A one-dimensional cluster A₃BC with contact forces

The real line holds three bosons A of mass 1, one particle B of mass 1 and one particle C of mass 1. H = Σpᵢ²/2mᵢ + Σgᵢⱼδ(xᵢ − xⱼ) over ten pairs (ħ = 1), where g(AA) = −3, g(AB) = −2, g(AC) = 0 and g(BC) = −1. Is A₃BC stable, and where is the bottom E of its spectrum?

Decimal bounds, including those on the margin of stability, are rounded outwards (lower ones down, upper ones up). Percentages come from the printed bounds.

A pair of reduced mass μ has the cusp exp(−κ|x|), with κ = −μg: κ(AA) = 3 × 1/2 = 3/2, κ(AB) = 2 × 1/2 = 1, κ(AC) = 0 × 1/2 = 0 and κ(BC) = 1 × 1/2 = 1/2. So A₂ is bound at −½ × 3/2 × 3 = −9/4, AB is bound at −½ × 1 × 2 = −1 and BC is bound at −½ × 1/2 × 1 = −1/4.

Hall–Post: the internal kinetic energy is the sum of the pairs' relative ones with weights (mᵢ + mⱼ)/5, and each weight divides that pair's energy. That gives E ≥ −3 × (9/4)/(2/5) − 3 × 1/(2/5) − (1/4)/(2/5) = −25.

Barta: E is at least the least Hψ/ψ of any positive ψ. The product ψ of the ten cusps cancels every δ, and decays in each gap at the rate a = Σκ of the pairs spanning it. With vᵢ = −∂ᵢ ln ψ/mᵢ, the ten orderings up to reflection have
ordering | a | v | Hψ/ψ = −Σ½mv² | probability
AAABC | 4, 5, 3, 1/2 | −4, −1, 2, 5/2, 1/2 | −55/4 | 2/7
AAACB | 4, 5, 3, 7/2 | −4, −1, 2, −1/2, 7/2 | −67/4 | 2/49
AABAC | 4, 5, 9/2, 1/2 | −4, −1, 1/2, 4, 1/2 | −67/4 | 4/21
AABCA | 4, 5, 9/2, 4 | −4, −1, 1/2, 1/2, 4 | −67/4 | 1/42
AACAB | 4, 5, 11/2, 7/2 | −4, −1, −1/2, 2, 7/2 | −67/4 | 12/539
AACBA | 4, 5, 11/2, 4 | −4, −1, −1/2, 3/2, 4 | −71/4 | 3/154
ABAAC | 4, 11/2, 9/2, 1/2 | −4, −3/2, 1, 4, 1/2 | −71/4 | 40/231
ABACA | 4, 11/2, 9/2, 4 | −4, −3/2, 1, 1/2, 4 | −71/4 | 5/231
ACAAB | 4, 9/2, 11/2, 7/2 | −4, −1/2, −1, 2, 7/2 | −67/4 | 40/1617
BAAAC | 7/2, 11/2, 9/2, 1/2 | −7/2, −2, 1, 4, 1/2 | −67/4 | 320/1617
The least value, in AACBA, ABAAC and ABACA, proves E ≥ −71/4 = −17.7500. The probabilities go as 1/Πa, and averaging gives E ≤ −451/28 ≤ −16.1071.

The v need not be a gradient. Squaring ∂ᵢ + mᵢvᵢ proves E ≥ −max Σ½mv² whenever the separation speeds of two neighbours, before and after their exchange, add up to at least −2g: 6 for AA, 4 for AB, 0 for AC and 2 for BC. The optimum rounds to this, with v reversed and negated in mirror images.
ordering | v | Σ½mv²
AAABC | −4.3, −1.3, 1.7, 2.9, 1.02 | 16.2602
AAACB | −3.96, −0.96, 2.04, −0.49, 3.39 | 16.2485
AABAC | −4.09, −1.09, 0.86, 3.66, 0.68 | 16.2569
AABCA | −4.05, −1.05, 0.55, 0.78, 3.76 | 16.27675
AACAB | −3.94, −0.94, −0.54, 1.99, 3.44 | 16.24625
AACBA | −3.86, −0.86, −0.46, 1.31, 3.86 | 16.23325
ABAAC | −3.95, −1.27, 0.78, 3.78, 0.64 | 16.2609
ABACA | −3.92, −1.41, 0.99, 0.59, 3.73 | 16.2978
ACAAB | −3.87, −0.6, −1, 2, 3.49 | 16.2585
BAAAC | −3.4, −2.08, 0.92, 3.92, 0.65 | 16.26085
In BAAAC, for instance, BA has 1.32 + 2.68 = 4 with ABAAC, AA has 2 × 3 = 6 and AC has −3.27 + 3.27 = 0 with BAACA. Hence E ≥ −16.2978.

For an upper bound, let the rate in a gap depend freely on the two groups that it separates: a = 4.1 for A–A₂BC, 3.4 for B–A₃C, 0.72 for C–A₃B, 5.2 for A₂–ABC, 5.4 for AB–A₂C, 4.5 for AC–A₂B and 3.5 for BC–A₃.
ordering | probability | v | Σ½mv² | contacts Σga
AAABC | 0.2315 | −4.1, −1.1, 1.7, 2.78, 0.72 | 14.58 | −12.3 − 15.6 − 7 − 0.72 = −35.62
AAACB | 0.0490 | −4.1, −1.1, 1.7, 0.1, 3.4 | 16.24 | −12.3 − 15.6 − 3.4 = −31.3
AABAC | 0.1801 | −4.1, −1.1, 0.7, 3.78, 0.72 | 16.66 | −12.3 − 10.4 − 9 = −31.7
AABCA | 0.0316 | −4.1, −1.1, 0.7, 0.4, 4.1 | 17.74 | −12.3 − 10.4 − 4.5 = −27.2
AACAB | 0.0318 | −4.1, −1.1, −0.2, 2, 3.4 | 16.81 | −12.3 − 6.8 = −19.1
AACBA | 0.0264 | −4.1, −1.1, −0.2, 1.3, 4.1 | 18.28 | −12.3 − 5.4 − 8.2 = −25.9
ABAAC | 0.1734 | −4.1, −1.3, 0.9, 3.78, 0.72 | 17.06 | −8.2 − 10.8 − 13.5 = −32.5
ABACA | 0.0304 | −4.1, −1.3, 0.9, 0.4, 4.1 | 18.14 | −8.2 − 10.8 = −19
ACAAB | 0.0367 | −4.1, −0.4, −0.9, 2, 3.4 | 16.67 | −16.2 − 6.8 = −23
BAAAC | 0.2091 | −3.4, −2, 0.9, 3.78, 0.72 | 15.59 | −6.8 − 16.2 − 13.5 = −36.5
The unrounded entries give E ≤ −16.1993, and sums of 3, 8 and 24 such functions, with identical particles told apart and then symmetrized, give −16.2116, −16.2222 and −16.2236 (1.9 s).

Against E ≤ −16.2236, relative gaps are 54% for Hall–Post, 9.4% for Barta and 0.22% for the unrounded v, whose bound is −16.2596 (30 ms). Uncertified, the optimum's multipliers (and the trial state) give probability 0.203 (0.223) to AAABC, 0.211 (0.210) to BAAAC and 0.183 (0.180) to AABAC, the trial state's three likeliest orderings, while ⟨δ⟩ is 2.26 (2.26) for AA, 1.91 (1.91) for AB, 0.57 (0.58) for AC and 0.71 (0.65) for BC.

The same bound on the fragments gives thresholds of at least −15.8878 for C + A₃B, −37/4 for BC + A₃, at least −9.0001 for B + A₃C, at least −5.8941 for A + A₂BC, at least −5.5468 for AC + A₂B, at least −3.5602 for A₂ + ABC and at least −3.2501 for AB + A₂C. So A₃BC is stable, by at least 0.3358, or about 2.1% of |E|.